An acceptor in a spherical valence band under uniaxial strain

The Luttinger parameters are γ₁ = 1 and γ₂ = γ₃ = 0.25. With spin-3/2 matrices J, in effective atomic units, H = 0.8125p² − 0.25(p·J)² + 0.25J_z² − 1/r. Enclose E, the lowest level with F_z = L_z + J_z = 1/2 and odd parity, in the 3D continuum.

Bounds are rounded outwards (lower ones down, upper ones up). Gaps and percentages come from the printed numbers.

The bands' inverse masses are 0.5 and 1.5. At p = 0 the states J_z = 3/2, 1/2, −1/2, −3/2 have energies 0.5625, 0.0625, 0.0625 and 0.5625, so the lowest edge is E₀ = 0.0625. The kinetic energy is ½p·Gp for a 12×12 matrix G, whose symmetric choice has eigenvalues 0 (×4), 1.25 (×6) and 2.25 (×2). The momenta commute, so ½iε_abc J_c can be added to G_ab for free, which makes them 0.5 (×10) and 3.5 (×2).

The kinetic energy is at least 0.25p², and the sector's lowest Coulomb level has n = 2, so E ≥ −1/(2·0.5·2²) + 0.0625 ≥ −0.1875. From above, the trial function r e^(−λr) with nℓ, m, spin = 2p, 1, −1/2 has ⟨H⟩ = 0.45λ² − 0.5λ + 0.0625, and λ = 0.56 gives E ≤ −0.0763.

To prove E ≥ ε, show that H − ε has no negative eigenvalue. For a share t of the kinetic energy, write H − ε = [t(p² + λ²)/2 − 1/r] + W. The bracket is diagonal in the Sturmians, which are Coulomb functions with the common exponent λ and ⟨1/r⟩ = 1. Its entries are tλn − 1, with n = radial nodes + ℓ + 1, so only the first few are negative. W is a sum of squares ‖Xψ‖². Projecting each Xψ on a few Sturmians can only lower it, and leaves a finite matrix (Bazley–Fox).

Now every square is projected on n ≤ N + 1 and ℓ ≤ max ℓ + 1. The upper bound is Rayleigh–Ritz's on n ≤ N, with its own λ, and both are checked in interval arithmetic.
N | max ℓ | functions | λ | t | lower | upper | gap/binding | seconds, given λ
2 | 1 | 3 | 0.85 | 0.49 | −0.121 | −0.083 | 0.23 | 0.08
3 | 2 | 6 | 0.8 | 0.49 | −0.1069 | −0.088 | 0.11 | 0.09
4 | 3 | 13 | 0.8 | 0.498 | −0.10392 | −0.1014 | 0.015 | 0.09
6 | 5 | 31 | 0.8 | 0.498 | −0.10323 | −0.10299 | 0.0014 | 0.1
8 | 6 | 53 | 0.8 | 0.498 | −0.103144 | −0.103090 | 3.3e-4 | 0.1
11 | 7 | 102 | 0.8 | 0.498 | −0.1031205 | −0.1031103 | 6.2e-5 | 0.2
15 | 8 | 162 | 0.8 | 0.498 | −0.1031148 | −0.10311257 | 1.3e-5 | 0.2
21 | 9 | 300 | 0.8 | 0.498 | −0.10311324 | −0.10311277 | 2.8e-6 | 0.5
29 | 11 | 524 | 0.8 | 0.498 | −0.103112904 | −0.103112805 | 6.0e-7 | 1
The binding energy obeys 0.165612805 ≤ E₀ − E ≤ 0.165612904, and relative gaps use its lower end. The earlier lower bound falls short of the best upper one by 51% (heaviest mass).

At N = 15 and ε = −0.1031148, W = ½p·(G − 0.498)p + diag(0.5062548, 0.0062548, 0.0062548, 0.5062548).

Keeping only the lowest angular momenta, at N = 15 and the same λ, with t searched afresh:
max ℓ | its weight in ψ at N = 29 (uncertified) | lower | upper
1 | 0.9706 | −0.120 | −0.088
3 | 0.0291 | −0.10323 | −0.10295
5 | 2.9e-4 | −0.1031156 | −0.1031113

The best Ritz function's moments (uncertified), with the first trial's in brackets, are ⟨1/r⟩ ≈ 0.368 (0.280), ⟨r⟩ ≈ 3.52 (4.46), ⟨p²⟩ ≈ 0.572 (0.314), ⟨J_z⟩ ≈ −0.442 (−0.500) and ⟨J_z²⟩ ≈ 0.324 (0.250).

Other levels, bounded the same way:
sector | level | lower | upper | level − E ≥ | ≤
F_z = 3/2, even | 1 | −0.16279 | −0.16255 | −0.05968 | −0.05943
F_z = 1/2, even | 1 | −0.55492 | −0.55485 | −0.45181 | −0.45173
F_z = 3/2, odd | 1 | −0.09975 | −0.09974 | 0.00336 | 0.00338

The sector's lowest level of H + gJ_z² is concave in g, and its slope is the mean ⟨J_z²⟩. So the chords between lower bounds at ±g and E ≤ −0.103112805 enclose that mean.
g | lower at g | lower at −g | mean ≥ | ≤
0.07 | −0.081369690 | −0.127304994 | 0.310 | 0.346
0.007 | −0.100854145 | −0.105395070 | 0.3226 | 0.3261
0.0008 | −0.102853620 | −0.103372511 | 0.32398 | 0.32464